Bazley's projection for a perturbed oscillator in three dimensions

(a) A particle in three dimensions has H = −∇² + V with V = V₀ + P, V₀ = 4r² and P = r⁴/5 (ħ²/2m = 1). E₀ is its lowest energy with angular momentum ℓ = 3. Bound E₀ from below using only matrix elements of 1/P.
(b) As in (a), with P = 2r⁴/5.

Bounds are rounded outwards (lower ones down, upper ones up). Gaps and percentages come from the rounded numbers as printed.

(a) Writing ψ = r³Yf(r), with Y a spherical harmonic, makes f a radial function in 9 dimensions, with ∇²f = f″ + 8f′/r and weight r⁸.

With V₀ alone the levels are eₙ = 2(4n + 9), so E₀ ≥ 18. As P > 0, Cauchy–Schwarz gives P ≥ Σ|φᵢ⟩(M⁻¹)ᵢⱼ⟨φⱼ| over the first few eigenfunctions, with Mᵢⱼ = (φᵢ, φⱼ/P). This leaves all other levels unmoved. Here 1/P = 5/r⁴. In units of ‖φ₀‖², integrals are averages over e^(−2r²), with ⟨rⁿ⁺²⟩/⟨rⁿ⟩ = (n + 9)/4.

Start with φ₀ = e^(−r²):
  M₀₀ = ⟨5/r⁴⟩ = 16/7
The lowest level moves to 18 + 7/16 = 295/16, which is under e₁ = 26 and so bounds E₀.

Add φ₁ = (1 − 4r²/9)e^(−r²), of energy 26 and squared norm 2/9:
  M₀₁ = ⟨5/r⁴ − 20/(9r²)⟩ = 16/7 − 80/63 = 64/63
  M₁₁ = ⟨5/r⁴ − 40/(9r²) + 80/81⟩ = 16/7 − 160/63 + 80/81 = 416/567
On this span the operator is diag(e) + M⁻¹diag(‖φ‖²) = [[1531/80, −7/20], [−63/40, 2143/80]]. Its characteristic equation 1280E² − 58784E + 655481 = 0 has no root below 19.066, which is under e₂ = 34 and so bounds E₀.

Upper bound. Take f = φ = e^(−9r²/8). Averaging over the normalized φ², ⟨rⁿ⁺²⟩/⟨rⁿ⟩ = 2(n + 9)/9, so ⟨r²⟩ = 2 and ⟨r⁴⟩ = 44/9. Then
  norm = 1
  kinetic = ⟨81r²/16⟩ = 81/8
  potential = ⟨r⁴/5 + 4r²⟩ = 44/45 + 8 = 404/45
and E₀ ≤ (81/8 + 404/45) = 6877/360 < 19.103.

So 19.066 ≤ E₀ ≤ 19.103, a gap of 3.4% of the shift that P causes (1.10). Numerically (uncertified) E₀ ≈ 19.0980. On the same scale the lower bounds 18.000, 18.437 and 19.066 miss it by 100%, 60% and 2.9%, and the upper by 0.45%.

(b) With V₀ alone the levels are eₙ = 2(4n + 9), so E₀ ≥ 18. Here 1/P = 5/(2r⁴).

Start with φ₀ = e^(−r²):
  M₀₀ = ⟨5/(2r⁴)⟩ = 8/7
The lowest level moves to 18 + 7/8 = 151/8, which is under e₁ = 26 and so bounds E₀.

Add φ₁ = (1 − 4r²/9)e^(−r²), of energy 26 and squared norm 2/9:
  M₀₁ = ⟨5/(2r⁴) − 10/(9r²)⟩ = 8/7 − 40/63 = 32/63
  M₁₁ = ⟨5/(2r⁴) − 20/(9r²) + 40/81⟩ = 8/7 − 80/63 + 40/81 = 208/567
On this span the operator is diag(e) + M⁻¹diag(‖φ‖²) = [[811/40, −7/10], [−63/20, 1103/40]]. Its characteristic equation 320E² − 15312E + 178201 = 0 has no root below 19.984, which is under e₂ = 34 and so bounds E₀.

Upper bound. Take f = (1 + r²/4)φ with φ = e^(−11r²/8). Averaging over the normalized φ², ⟨rⁿ⁺²⟩/⟨rⁿ⟩ = 2(n + 9)/11, so ⟨r²⟩ = 18/11, ⟨r⁴⟩ = 36/11, ⟨r⁶⟩ = 936/121 and ⟨r⁸⟩ = 28080/1331. Then
  norm = ⟨r⁴/16 + r²/2 + 1⟩ = 9/44 + 9/11 + 1 = 89/44
  kinetic = ⟨121r⁶/256 + 99r⁴/32 + 81r²/16⟩ = 117/32 + 81/8 + 729/88 = 7767/352
  potential = ⟨r⁸/40 + 9r⁶/20 + 12r⁴/5 + 4r²⟩ = 702/1331 + 2106/605 + 432/55 + 72/11 = 122508/6655
and E₀ ≤ (7767/352 + 122508/6655)/(89/44) < 20.0095.

So 19.9840 ≤ E₀ ≤ 20.0095, a gap of 1.3% of the shift that P causes (2.01). Numerically (uncertified) E₀ ≈ 20.00744. On the same scale the lower bounds 18.0000, 18.8750 and 19.9840 miss it by 100%, 56% and 1.2%, and the upper by 0.10%.